Adsorbed layer on the centred square lattice, with V₁, V₂, W, ε_A and ε_B

The infinite centred square lattice consists of the integer points (x, y), of type A where x + y is even and B where it is odd, with metric R² = x² + y². Each site has an occupation n = 0 or 1, and H = Σ V nᵢnⱼ + Σ W nᵢnⱼnₖ, counting each pair once, with couplings labelled by symmetry class. A particle also costs ε_A on type A and ε_B on type B. The particles model adatoms on the top (A) and hollow (B) sites of an fcc(100) face, ignoring any lower symmetry of the substrate. W acts on every image of the right triangle (0,0), (1,0), (0,1) (2 per site).

class | R² | example | pairs per site
1 | 1 | (0,0) to (1,0), A–B | 2
2 | 2 | (0,0) to (1,1), A–A | 1

Bound the least energy per site E₀ at each coverage θ from 0 to 1, for (V₁, V₂, W, ε_A, ε_B) = (20, 11, 3, 0, 6), (5, 1, 1, 0, 1), (20, 6, −3, 0, 0), (12, −1, 1, 2, 0) and (20, −16, −3, 9, 0).

With spatial averages θ = ⟨n⟩, P = ⟨nᵢnⱼ⟩ and T = ⟨nᵢnⱼnₖ⟩, the energy per site is E = 2V₁P₁ + V₂P₂ + 2WT + (1/2)ε_A θ_A + (1/2)ε_B θ_B. An inequality that holds in every state of a small cluster can be averaged over all the cluster's symmetry images. That makes it a linear constraint on these moments in any configuration, periodic or not. Below, a, b, c, … are the values on a cluster's sites, in order, and brackets give the classes of their pairs. Coexisting domains of two structures attain the chord between their points (θ, E). Kanamori's method proves a chord to be E₀ by writing E minus the chord as a sum of nonnegative terms. Overall θ = (θ_A + θ_B)/2.

For (20, 11, 3, 0, 6), E = 3θ_B + 40P₁ + 11P₂ + 6T. A search of periodic cells suggests these structures, with moments (θ_A, θ_B, P₁, P₂, T):
I: the empty lattice; (0, 0, 0, 0, 0); θ = 0, E = 0
II: particles only at (0,0), with periods (2,0), (0,2) (4-site √2×√2 cell); (1/2, 0, 0, 0, 0); θ = 1/4, E = 0
III: vacancies on type A and particles on type B; (0, 1, 0, 0, 0); θ = 1/2, E = 3
IV: vacancies only at (0,0), with periods (2,0), (0,2) (4-site √2×√2 cell); (1/2, 1, 1/2, 0, 1/2); θ = 3/4, E = 26
V: the full lattice; (1, 1, 1, 1, 1); θ = 1, E = 60

Chord I–II is exact, as E = 3θ_B + 40P₁ + 11P₂ + 6T ≥ 0.
On the right triangle a (0,0), b (1,0), c (1,1) [types ABA; ab, bc in class 1; ac in 2], the integer N = a+b+c has ⟨N⟩ = 2θ_A + θ_B and ⟨N²⟩ = 2θ_A + θ_B + 4P₁ + 2P₂, so (N−1)(N−2) ≥ 0 gives L₁ = 1 − 2θ_A − θ_B + 2P₁ + P₂ ≥ 0.
Chord II–III is exact, as E − (12θ − 3) = 3L₁ + 34P₁ + 8P₂ + 6T ≥ 0.
On (0,0), (1,0) [types AB; in class 1], L₂ = ⟨(1−a)(1−b)⟩ = 1 − θ_A − θ_B + P₁ ≥ 0.
On the right triangle a (0,0), b (1,0), c (0,1) [types ABB; ab, ac in class 1; abc in T], L₃ = ⟨a(1−b)(1−c)⟩ = θ_A − 2P₁ + T ≥ 0.
Chord III–IV is exact, as E − (92θ − 43) = 11L₁ + 30L₂ + 6L₃ + 2(1 − θ_B) ≥ 0.
On (0,0), (1,1) [types AA; in class 2], L₄ = ⟨(1−a)(1−b)⟩ = 1 − 2θ_A + P₂ ≥ 0.
Chord IV–V is exact, as E − (136θ − 76) = 52L₂ + 6L₃ + 11L₄ + 13(1 − θ_B) ≥ 0.

So at chemical potential μ the ground state has θ = 1/4 for 0 < μ < 12, θ = 1/2 for 12 < μ < 92 and θ = 3/4 for 92 < μ < 136. A linear program at fixed θ also bounds E₀, starting from the range that the one-site moments leave each term alone (Fréchet's inequalities). The table gives its bound at the θ of II, III and IV as larger clusters are admitted, and the worst gap there, relative to the 12 by which III beats a random arrangement with the same θ, which has E = 15.

θ | 1/4 | 1/2 | 3/4 | gap
each term alone (Fréchet) | 0 | 3/2 | 26 | 13%
plus L on ≤ 3 sites | 0 | 3 | 26 | 0

For (5, 1, 1, 0, 1), E = (1/2)θ_B + 10P₁ + P₂ + 2T. The candidates are:
I: θ = 0, E = 0
II: θ = 1/4, E = 0
III: θ = 1/2, E = 1/2
VI: vacancies only at (1,0), with periods (2,0), (0,2) (4-site √2×√2 cell); (1, 1/2, 1/2, 1, 0); θ = 3/4, E = 25/4
V: θ = 1, E = 27/2

Chord I–II is exact, as E = (1/2)θ_B + 10P₁ + P₂ + 2T ≥ 0.
Chord II–III is exact, as E − (2θ − 1/2) = (1/2)L₁ + 9P₁ + (1/2)P₂ + 2T ≥ 0.
On the square a (0,0), b (1,0), c (0,1), d (1,1) [types ABBA], add these lines, whose means follow the arrows:
  −3(a + d) → −6θ_A
  −2(b + c) → −4θ_B
  ab + ac + bd + cd → 4P₁
  2ad → 2P₂
  abc + bcd → 2T
Over 2⁴ states the least sum is −4, so L₅ = 2 − 3θ_A − 2θ_B + 2P₁ + P₂ + T ≥ 0.
Chord III–VI is exact, as E − (23θ − 11) = 9L₂ + (1/2)L₃ + L₅ + (1/2)T ≥ 0.
Chord VI–V is exact, as E − (29θ − 31/2) = 14L₂ + 2L₃ + L₄ + (1/2)(1 − θ_A) ≥ 0.
So θ = 1/4 for 0 < μ < 2, θ = 1/2 for 2 < μ < 23 and θ = 3/4 for 23 < μ < 29.

For (20, 6, −3, 0, 0), E = 40P₁ + 6P₂ − 6T. The candidates are:
I: θ = 0, E = 0
III: θ = 1/2, E = 0
IV: θ = 3/4, E = 17
V: θ = 1, E = 40

On the sites of L₃, ⟨ab(1−c) + ac(1−b)⟩ = 2P₁ − 2T, so L₆ = P₁ − T ≥ 0.
Chord I–III is exact, as E = 6L₆ + 34P₁ + 6P₂ ≥ 0.
Chord III–IV is exact, as E − (68θ − 34) = 6L₁ + 22L₂ + 6L₆ + 6(1 − θ_B) ≥ 0.
Chord IV–V is exact, as E − (92θ − 52) = 34L₂ + 6L₄ + 6L₆ + 12(1 − θ_B) ≥ 0.
So θ = 1/2 for 0 < μ < 68 and θ = 3/4 for 68 < μ < 92.

For (12, −1, 1, 2, 0), E = θ_A + 24P₁ − P₂ + 2T. The candidates are:
I: θ = 0, E = 0
III: θ = 1/2, E = 0
VI: θ = 3/4, E = 12
V: θ = 1, E = 26

On the sites of L₄, L₇ = ⟨a(1−b)⟩ = θ_A − P₂ ≥ 0.
Chord I–III is exact, as E = L₇ + 24P₁ + 2T ≥ 0.
Chord III–VI is exact, as E − (48θ − 24) = 24L₂ + L₇ + 2T ≥ 0.
Chord VI–V is exact, as E − (56θ − 30) = 28L₂ + 2L₃ + (1 − θ_A) + (1 − P₂) ≥ 0.
So θ = 1/2 for 0 < μ < 48 and θ = 3/4 for 48 < μ < 56.

For (20, −16, −3, 9, 0), E = (9/2)θ_A + 40P₁ − 16P₂ − 6T. The candidates are:
I: θ = 0, E = 0
VII: particles on type A and vacancies on type B; (1, 0, 0, 1, 0); θ = 1/2, E = −23/2
V: θ = 1, E = 45/2

Chord I–VII is exact, as E + 23θ = 6L₆ + 16L₇ + (23/2)θ_B + 34P₁ ≥ 0.
Chord VII–V is exact, as E − (68θ − 91/2) = 34L₂ + 6L₆ + (9/2)L₇ + (23/2)(1 − P₂) ≥ 0.
So θ = 1/2 for −23 < μ < 68.

The searches whose results were kept took 0.6 s.